The bottom of a frustrated band on an infinite decorated chain of four sites per cell

The operator cᵢ† puts a particle on site i. H is the sum of h over all shifts of the site numbers by multiples of 4. Enclose the lowest one-particle energy E₀ for
  (a) h = (−c₁†c₃ + 2c₂†c₃ − c₂†c₄ + 2c₂†c₅ + c₃†c₄ + c₃†c₅ − c₃†c₈ − c₄†c₇ + h.c.)
  (b) h = (c₁†c₃ + 2c₂†c₃ + 2c₂†c₄ + 2c₂†c₅ + 2c₃†c₄ + c₃†c₅ − c₃†c₈ + 2c₄†c₇ + h.c.) + c₁†c₁ + c₃†c₃ + c₄†c₄
  (c) h = (2c₁†c₃ − c₂†c₃ − c₂†c₄ + 2c₂†c₅ + c₃†c₄ + 2c₃†c₅ + 2c₃†c₈ + 2c₄†c₇ + h.c.) + c₁†c₁ + c₂†c₂ + c₄†c₄
  (d) h = (c₁†c₃ − c₂†c₃ − c₂†c₄ + c₂†c₅ − c₃†c₄ − c₃†c₅ − c₃†c₈ + c₄†c₇ + h.c.) − c₁†c₁ + 2c₄†c₄

Bounds, including intermediate ones, are rounded outwards (lower ones down, upper ones up). Percentages come from the rounded numbers as printed.

(a) For amplitudes that gain a phase z = exp(ik) per cell, H becomes
  [0, 2z⁻¹, −1 + z⁻¹, 0]
  [2z, 0, 2, −1]
  [−1 + z, 2, 0, 1 − z − z⁻¹]
  [0, −1, 1 − z⁻¹ − z, 0]
Making every hopping negative can only lower E₀, as replacing ψ by |ψ| shows. The least ratio Hψ/ψ of any positive ψ is then a lower bound (Barta). With all hoppings negative and z = 1, (6, 7, 9, 7) goes to (−32, −37, −47, −34), so E₀ ≥ −16/3 ≥ −5.34.

With the true signs, and x = cos k in [−1, 1], the leading minors of H + 4.2 are
  4.2
  13.64
  0.4x + 40.088 ≥ 39.688, least at x = −1
  −46.56x² + 75.84x + 126.2896 ≥ 3.8896, least at x = −1
The last is never negative and the others are positive, so by Sylvester's criterion E₀ ≥ −4.2. But det(H + 4.1) = −43.24x² + 70.86x + 107.2561 is −6.8439 at x = −1, so a level lies below −4.1.

Hence −4.2 ≤ E₀ ≤ −4.1, a gap of 2.4% of the upper bound's depth below the spectrum's mean (at 0). Numerically (uncertified) E₀ ≈ −4.1655, so the upper bound has 66% of the slack.

(b) Now H(z) is
  [1, 2z⁻¹, 1 + z⁻¹, 0]
  [2z, 0, 2, 2]
  [1 + z, 2, 1, 2 − z + 2z⁻¹]
  [0, 2, 2 − z⁻¹ + 2z, 1]
With all hoppings negative and z = 1, (5, 7, 9, 8) goes to (−27, −44, −55, −51), so E₀ ≥ −51/8 ≥ −6.38.

With the true signs, the leading minors of H + 3.8 are
  4.8
  14.24
  0.4x + 49.552 ≥ 49.152, least at x = −1
  129.92x² − 32.64x + 5.3696 ≥ 3.3195, least at x ≈ 0.126
So E₀ ≥ −3.8. But det(H + 3.7) = 123.12x² − 29.14x − 8.9849 is −10.6677 at x = 0.1, so a level lies below −3.7.

Hence −3.8 ≤ E₀ ≤ −3.7, a gap of 2.2% of the upper bound's depth below the spectrum's mean (at 3/4). Numerically E₀ ≈ −3.7775, so the upper bound has 78% of the slack.

(c) Now H(z) is
  [1, 2z⁻¹, 2 + 2z⁻¹, 0]
  [2z, 1, −1, −1]
  [2 + 2z, −1, 0, 1 + 2z + 2z⁻¹]
  [0, −1, 1 + 2z⁻¹ + 2z, 1]
With all hoppings negative and z = 1, (5, 3, 7, 5) goes to (−29, −19, −48, −33), so E₀ ≥ −48/7 ≥ −6.86.

With the true signs, the leading minors of H + 6.1 are
  7.1
  46.41
  −64.8x + 211.201 ≥ 146.401, least at x = 1
  −710.56x² − 726.56x + 1440.0071 ≥ 2.8871, least at x = 1
So E₀ ≥ −6.1. But det(H + 6) = −688x² − 704x + 1336 is −56 at x = 1, so a level lies below −6.

Hence −6.1 ≤ E₀ ≤ −6, a gap of 1.5% of the upper bound's depth below the spectrum's mean (at 3/4). Numerically E₀ ≈ −6.0953, so the upper bound has 95% of the slack.

(d) Now H(z) is
  [−1, z⁻¹, 1 − z⁻¹, 0]
  [z, 0, −1, −1]
  [1 − z, −1, 0, −1 − z + z⁻¹]
  [0, −1, −1 − z⁻¹ + z, 2]
With all hoppings negative and z = 1, (4, 3, 5, 3) goes to (−17, −12, −20, −12), so E₀ ≥ −17/4 = −4.25.

With the true signs, the leading minors of H + 2.7 are
  1.7
  3.59
  3.4x + 4.593 ≥ 1.193, least at x = −1
  10.36x² + 11.98x + 3.6471 ≥ 0.1837, least at x ≈ −0.578
So E₀ ≥ −2.7. But det(H + 2.6) = 8.64x² + 10.72x + 0.5536 is −2.768 at x = −0.6, so a level lies below −2.6.

Hence −2.7 ≤ E₀ ≤ −2.6, a gap of 3.5% of the upper bound's depth below the spectrum's mean (at 1/4). Numerically E₀ ≈ −2.6944, so the upper bound has 94% of the slack.